8 to 75 fermions held together by gravity in two dimensions

N identical fermions move in the two-dimensional continuum at zero total momentum, with H = Σpᵢ²/2m + Σv(rᵢⱼ) over all pairs and v(r) = −1/r. Units are ħ = m = 1. They have four spin states. Bound the bottom E of the spectrum when these hold 2 + 2 + 2 + 2, 4 + 4 + 4 + 3, 8 + 8 + 8 + 7 or 19 + 19 + 19 + 18 particles.

Bounds are rounded outwards (lower ones down, upper ones up), with each boson energy in the summary rounded up. Gaps come from the printed numbers.

Pairs. At zero total momentum H is the sum over pairs of ap² + v with a = 2/N (Hall–Post), so an even pair is above that operator's lowest even level, and an odd pair above its lowest odd one (0 if there is none). Even pairs outnumber odd ones by at most Σ(column − row) over the Young diagram whose columns are the spin populations.
Stars. H is also half the sum, over each choice of a central particle, of the others moving independently around it in ap² + v with a = 1/(N − 1) (Lévy-Leblond). They must fill its levels by Pauli's rule. Let Fₙ be the sum of the lowest n states; labels such as 1p count the levels within a partial wave. A spin state with n particles then contributes [(N − n)Fₙ + nFₙ₋₁]/2.
Upper bounds come from determinants of oscillator orbitals, the lowest being exp(−r²/2s), filled in the order x, y, xx, xy, …. With Q quanta, their internal kinetic energy is (Q + (N − 1))/2s, and their potential energy is a sum of Talmi integrals Iₖ, the means of v in the densities r²ᵏ exp(−r²/2s). As v is concave in r², any tangent α + λr² lies above it, and that solvable problem bounds E from the same side (envelope theory).

N = 2 + 2 + 2 + 2. At a = 1/4 the even and odd levels are −4 and −4/9. The diagram gives 8, so at least 10 of the 28 pairs are odd, and E ≥ 18 × (−4) + 10 × (−4/9) ≥ −76.5. At a = 1/7 the lowest states are at or above −7 (1s) and −7/9 (2s), so E ≥ 12 F₂ + 4 F₁ = 12 × (−70/9) + 4 × (−7) ≥ −121.4. The determinant has Q = 4 and ⟨H⟩ = 5.5/s + (33/2)I₀ + 7I₁ + (9/2)I₂. At s = 0.164, I₀, I₁, … ≈ −3.095, −1.547, −1.161, so ⟨H⟩ ≈ 33.54 − 67.12 and E ≤ −33.5. The tangent at r = 1.23 has α ≈ −1.220 and λ ≈ 0.2687, so E ≤ 28α + 11√(16λ) ≤ −11.3.

N = 4 + 4 + 4 + 3. At a = 2/15 the even and odd levels are −15/2 and −5/6. The diagram gives 0, so on average at least 52.5 of the 105 pairs are odd, and E ≥ 52.5 × (−15/2) + 52.5 × (−5/6) ≥ −437.5. At a = 1/14 the lowest states are at or above −14 (1s) and −14/9 (2s, 1p ×2), so E ≥ 16.5 F₄ + 12 F₃ + 1.5 F₂ = 16.5 × (−56/3) + 12 × (−154/9) + 1.5 × (−140/9) ≥ −536.7. The determinant has Q = 14 and ⟨H⟩ = 14/s + (2619/64)I₀ + (663/16)I₁ + (297/32)I₂ + (135/16)I₃ + (315/64)I₄. At s = 0.105, I₀, I₁, … ≈ −3.8678, −1.9339, −1.4504, −1.2087, −1.0576, so ⟨H⟩ ≈ 133.33 − 267.28 and E ≤ −133.9. The tangent at r = 1.07 has α ≈ −1.402 and λ ≈ 0.4081, so E ≤ 105α + 28√(30λ) ≤ −49.2.

N = 8 + 8 + 8 + 7. At a = 2/31 the even and odd levels are −31/2 and −31/18. The diagram gives −60, so on average at least 262.5 of the 465 pairs are odd, and E ≥ 202.5 × (−31/2) + 262.5 × (−31/18) ≥ −3591. At a = 1/30 the lowest states are at or above −30 (1s), −10/3 (2s, 1p ×2) and −6/5 (3s, 2p ×2, 1d ×2), so E ≥ 34.5 F₈ + 24 F₇ + 3.5 F₆ = 34.5 × (−224/5) + 24 × (−218/5) + 3.5 × (−212/5) ≥ −2741. The determinant has Q = 53 and ⟨H⟩ ≈ 41.5/s − 323.2/√s. At s = 0.066, ⟨H⟩ ≈ 629 − 1258 and E ≤ −629. The tangent at r = 0.988 has α ≈ −1.518 and λ ≈ 0.5184, so E ≤ 465α + 83√(62λ) ≤ −235.

N = 19 + 19 + 19 + 18. At a = 2/75 the even and odd levels are −75/2 and −25/6. The diagram gives −555, so at least 1665 of the 2775 pairs are odd, and E ≥ 1110 × (−75/2) + 1665 × (−25/6) ≥ −48563. At a = 1/74 the lowest states are at or above −74 (1s), −74/9 (2s, 1p ×2), −74/25 (3s, 2p ×2, 1d ×2), −74/49 (4s, 3p ×2, 2d ×2, 1f ×2) and −74/81 (5s, 4p ×2), so E ≥ 84 F₁₉ + 57 F₁₈ + 9 F₁₇ = 84 × (−119806/945) + 57 × (−356828/2835) + 9 × (−354238/2835) ≥ −18949. The determinant has Q = 235 and ⟨H⟩ ≈ 154.5/s − 1570.44/√s. At s = 0.0387, ⟨H⟩ ≈ 3992.2 − 7983.0 and E ≤ −3990. The tangent at r = 0.93 has α ≈ −1.613 and λ ≈ 0.6216, so E ≤ 2775α + 309√(150λ) ≤ −1492.

Summary. The first bound puts every pair in the even level. The gap is between the best lower bound and the upper one, relative to the size of the lower bound.
N | no Pauli rule | parity | stars | upper bound | gap
2 + 2 + 2 + 2 | −112.0 | −76.5 | −121.4 | −33.5 | 56% (parity)
4 + 4 + 4 + 3 | −787.5 | −437.5 | −536.7 | −133.9 | 69% (parity)
8 + 8 + 8 + 7 | −7208 | −3591 | −2741 | −629 | 77% (stars)
19 + 19 + 19 + 18 | −104063 | −48563 | −18949 | −3990 | 79% (stars)
Subtracting the energy of a Gaussian state of as many bosons proves that antisymmetry costs at least −76.5 + 87.9 = 11.4 for N = 8, −437.5 + 618.5 = 181.0 for N = 15, −2741 + 5660 = 2919 for N = 31 and −18949 + 81730 = 62781 for N = 75.